9 repelling beads joined by 12 springs

Classical beads a to i move in a plane. Each of the springs ab, ae, bc, bg, cd, ci, de, dh, ef, fg, fi, gh has the energy r²/2, and each of the 36 pairs of beads adds 1/r², r being their distance. Springs can cross. Enclose the lowest energy E₀.

Bounds are rounded outwards (lower ones down, upper ones up), the best c down, and energies in other dimensions up. Unless stated otherwise, gaps come from the printed bounds.

For any w > 0, 1/r² ≥ m(w) − wr²/2 with m = √(2w), and equality at w = 2/r⁴. Giving each pair a weight w leaves Σ m(w) plus a quadratic form in the positions, with the matrix Ω = L − L(w), where L is the springs' graph Laplacian and L(w) that of the weights. So Ω ⪰ 0 proves E₀ ≥ Σ m(w).

Equal weights. The degrees are 2, 3, 3, 3, 3, 3, 3, 2, 2, and det(λ − L) = λ(λ − 2)²(λ − 3)(λ − 5)(λ² − 6λ + 6)². Its lowest nonzero root, 1.2679, must cover the eigenvalue 9w of L(w), so w = 0.1408 (rounded down) and E₀ ≥ 19.10.

Paths. There are 12, 21, 3 pairs at graph distances D = 1, 2, 3. Try w = c/D⁴. By Cauchy–Schwarz a pair's r² is at most D times the sum of r² along a shortest path, so it loads each spring there by c/D³, shared equally among such paths. The loads, divided by c, are
bc bg cd de ef fg: 1 + 4/8 + (1/2)/27 = 1.5185
ab ae ci dh fi gh: 1 + 3/8 + 1/27 = 1.412
Loads up to 1 keep Ω ⪰ 0, so c ≈ 0.6585. The unrounded c gives m ≈ 1.1476, 0.2869, 0.1275 and E₀ ≥ 20.17. Testing Ω directly allows c = 0.7751, for 21.89.

Free weights. E is convex in the Gram matrix of the beads, so its minimum in 8 dimensions is easy to find, and its unrounded distances give the best w, here rounded down.
pairs | D | r | w | m | r in 2D
ab ae ci dh fi gh | 1 | 1.362 | 0.58 | 1.0770 | 1.24–1.32
bc bg cd de ef fg | 1 | 1.415 | 0.498 | 0.9980 | 1.04–2.13
ac ad af ag bh bi ch di eh ei fh gi | 2 | 2.188 | 0.0872 | 0.4176 | 2.18–3.21
bd bf ce cg df eg | 2 | 1.940 | 0.141 | 0.5310 | 1.48–2.21
be cf dg | 2 | 1.877 | 0.161 | 0.5675 | 1.21
ah ai hi | 3 | 2.769 | 0.034 | 0.2608 | 3.46
Ω has the diagonal 0.423, 0.807, 0.807, 0.807, 0.807, 0.807, 0.807, 0.423, 0.423, and exact elimination finds only the positive pivots 0.423, 0.390, 0.346, 0.433, 0.005, 0.01, 0.006, 0.001. So E₀ ≥ 23.13. Weights of 14 digits (<0.01 s) give 23.14, and with the best of 150 descents in 2D,
23.14 ≤ E₀ ≤ 26.64.

Relative to the upper bound, the gap is 28% with equal weights, 24% with paths, 18% with the best c and 13% with free weights. The relaxed optimum spans 4 dimensions (numerically), with Σx² = 4.96, 4.96, 2.64, 2.64 along its principal axes. The trial has Σx² = 9.52, 9.52. Of the gap, from unrounded values, 5.1% is the quadratic form Ω, and the tangents lose 94.9%, led by the rows of bc (47.1%), be (20.0%) and ac (15.1%). The best energies found in 1D (42.97) and in 3D (24.17) obey the same bound.